How small can Ra¹⁴⁺ be?

The radium ion Ra¹⁴⁺ has 74 electrons and a fixed nucleus, with H = Σᵢ(−½∇ᵢ² − 88/rᵢ) + W (continuum, nonrelativistic, atomic units), where W sums 1/rᵢⱼ over 2701 pairs. What do bounds on energies prove about ⟨Σrᵢ⟩, ⟨Σrᵢ²⟩ and ⟨Σ1/rᵢ²⟩ in an exact ground state, of energy E?

Bounds are rounded outwards (lower ones down, upper ones up), as are the two percentages that pin ⟨Σ1/rᵢ²⟩. The gap and percentages come from the printed numbers.

The Hartree–Fock determinant [Xe] 4f¹⁴ 5d⁶ ⁵D gives E ≤ −23036. So for an observable A and any number t, a lower bound L on H + tA gives, in the ground state, t⟨A⟩ ≥ L − E ≥ L + 23036. Smearing the 74 electrons to Gaussians of width s lowers their repulsion, and their difference from a screening charge (charges q shaped like exp(−r²/a²)) has a positive Coulomb energy. Dropping that square gives Onsager's inequality W ≥ Σᵢu(rᵢ) − D, with u(r) = maxₛ[Σq erf(r/√(a² + s²))/r − 1/(√(2π)s)] and D = ΣΣqq′/√(π(a² + a′²)). That leaves independent electrons, whose lowest levels we add up. At t = 0, (q, a) = (3.5, 0.023), (13.7, 0.083), (32.3, 0.25), (24.2, 0.62) gives D ≤ 8259.63 (the unrounded sum of self-energies near 212, 902, 1665, 377 and cross terms near 628, 508, 154, 1896, 598, 1319). At a few radii, with one term for each Gaussian and the smeared electron's self-energy last, adding the terms as rounded:

r | best s | u(r) | screened charge 88 − ru
0.01 | 0.012 | 145 + 183 + 146 + 44 − 33 = 485 | 83.2
0.03 | 0.017 | 101 + 175 + 145 + 44 − 23 = 442 | 74.7
0.1 | 0.036 | 35.0 + 120.8 + 137.1 + 43.6 − 11.1 = 325.4 | 55.5
0.3 | 0.085 | 11.7 + 45.7 + 96.0 + 40.5 − 4.7 = 189.2 | 31.2
1 | 0.32 | 3.50 + 13.70 + 32.28 + 23.17 − 1.25 = 71.40 | 16.6

Lower bounds on the filled levels of −½∇² − 88/r + u are 1s² −3402.69, 2s² −596.90, 2p⁶ −578.55, 3s² −156.64, 3p⁶ −147.40, 3d¹⁰ −129.72, 4s² −46.07, 4p⁶ −41.79, 4d¹⁰ −33.70, 4f¹⁴ −22.53, 5s² −16.74, 5p⁶ −15.04, 5d⁶ −12.01, so E ≥ −15156.44 − 8259.63 ≥ −23417. That gap, 381 or 1.7% of the upper bound's size, gets divided by t, so t can't be small, while a large t distorts the atom.

The virial theorem puts the kinetic energy at T ≤ 23417. Hardy's inequality gives ⟨Σ1/rᵢ²⟩ ≤ 8T ≤ 187336. Filling oscillator shells, 2 × 1.5 + 6 × 2.5 + 12 × 3.5 + 20 × 4.5 + 30 × 5.5 + 4 × 6.5 = 341, gives ⟨Σrᵢ²⟩ ≥ 341²/2T ≥ 2.4. Filling hydrogenic ones gives ⟨Σ1/rᵢ⟩ ≤ 2√((2/2 + 8/8 + 18/18 + 32/32 + 14/50)T) ≤ 634, so ⟨Σrᵢ⟩ ≥ 74²/634 ≥ 8.6. Adding tA to the one-electron potential, and refitting the screening, gives, around the best t:

A | t | L | ⟨A⟩
Σ1/rᵢ² | −0.015 | −24077 | ≤ 69400
Σ1/rᵢ² | −0.03 | −24839 | ≤ 60100
Σ1/rᵢ² | −0.07 | −27714 | ≤ 66829
Σ1/rᵢ² | 0.03 | −22316 | ≥ 24000
Σ1/rᵢ² | 0.07 | −21156 | ≥ 26857
Σ1/rᵢ² | 0.15 | −19446 | ≥ 23933
Σrᵢ | 70 | −21750 | ≥ 18.3
Σrᵢ | 150 | −20075 | ≥ 19.7
Σrᵢ | 300 | −17278 | ≥ 19.1
Σrᵢ² | 100 | −22341 | ≥ 6.9
Σrᵢ² | 200 | −21546 | ≥ 7.4
Σrᵢ² | 500 | −19823 | ≥ 6.4

With the term 200r², (q, a) = (1.8, 0.017), (6, 0.048), (16, 0.12), (50, 0.31) gives D ≤ 9911.00 and, per electron, the lower bounds 1s² −3364.65, 2s² −560.25, 2p⁶ −541.69, 3s² −120.22, 3p⁶ −111.07, 3d¹⁰ −93.59, 4s² 0.20, 4p⁶ 4.26, 4d¹⁰ 11.58, 4f¹⁴ 20.43, 5s² 60.41, 5p⁶ 62.28, 5g⁶ 64.28, so H + tA ≥ −11634.74 − 9911.00 ≥ −21546. Hence ⟨Σrᵢ²⟩ ≥ (−21546 + 23036)/200 ≥ 7.4. Compared with t = 0, this filling has 6 more in 5g, with 6 fewer in 5d.

With the term 150r, (q, a) = (2.6, 0.02), (10.8, 0.067), (28.1, 0.19), (32.3, 0.38) gives D ≤ 9846.74 and, per electron, the lower bounds 1s² −3360.17, 2s² −549.16, 2p⁶ −531.72, 3s² −101.60, 3p⁶ −93.08, 3d¹⁰ −76.93, 4s² 23.48, 4p⁶ 27.42, 4d¹⁰ 34.56, 4f¹⁴ 43.36, 5s² 78.99, 5p⁶ 80.91, 5d⁶ 84.07, so H + tA ≥ −10227.98 − 9846.74 ≥ −20075. Hence ⟨Σrᵢ⟩ ≥ (−20075 + 23036)/150 ≥ 19.7.

The term −0.03/r² lowers the effective l of s states to √(¼ − 0.06) − ½ = −0.064. Then (q, a) = (3.3, 0.021), (13.2, 0.079), (31.9, 0.24), (25.4, 0.61) gives D ≤ 8339.86 and, per electron, the lower bounds 1s² −3939.45, 2s² −652.94, 2p⁶ −593.30, 3s² −169.01, 3p⁶ −150.32, 3d¹⁰ −130.81, 4s² −49.33, 4p⁶ −42.51, 4d¹⁰ −33.92, 4f¹⁴ −22.51, 5s² −17.54, 5p⁶ −15.15, 5d⁶ −11.98, so H + tA ≥ −16498.54 − 8339.86 ≥ −24839. Hence ⟨Σ1/rᵢ²⟩ ≤ (−24839 + 23036)/(−0.03) ≤ 60100.

For comparison, per electron in the determinant's (not canonical) orbitals:

subshell | ⟨1/r²⟩ | ⟨r⟩ | ⟨r²⟩
1s | 15326 | 0.0172 | 0.000395
2s | 1732 | 0.0720 | 0.00607
2p | 579 | 0.0608 | 0.00447
3s | 403 | 0.180 | 0.0368
3p | 135 | 0.171 | 0.0337
3d | 78.9 | 0.148 | 0.0256
4s | 107 | 0.386 | 0.168
4p | 35.8 | 0.387 | 0.169
4d | 19.9 | 0.385 | 0.170
4f | 12.0 | 0.377 | 0.166
5s | 27.4 | 0.798 | 0.707
5p | 8.99 | 0.830 | 0.768
5d | 4.63 | 0.906 | 0.921
sum over all 74 | 40927 | 27.6 | 17.5

So ⟨Σ1/rᵢ²⟩, of which 1s supplies 75%, is pinned between 65% and 147% of the determinant's value. The bound on ⟨Σrᵢ⟩ reaches 71% (from T alone, 31%), and that on ⟨Σrᵢ²⟩, of which 5d supplies 32%, reaches 42% (from T alone, 14%). Neither gets an upper bound, since for t < 0 the energy is unbounded below.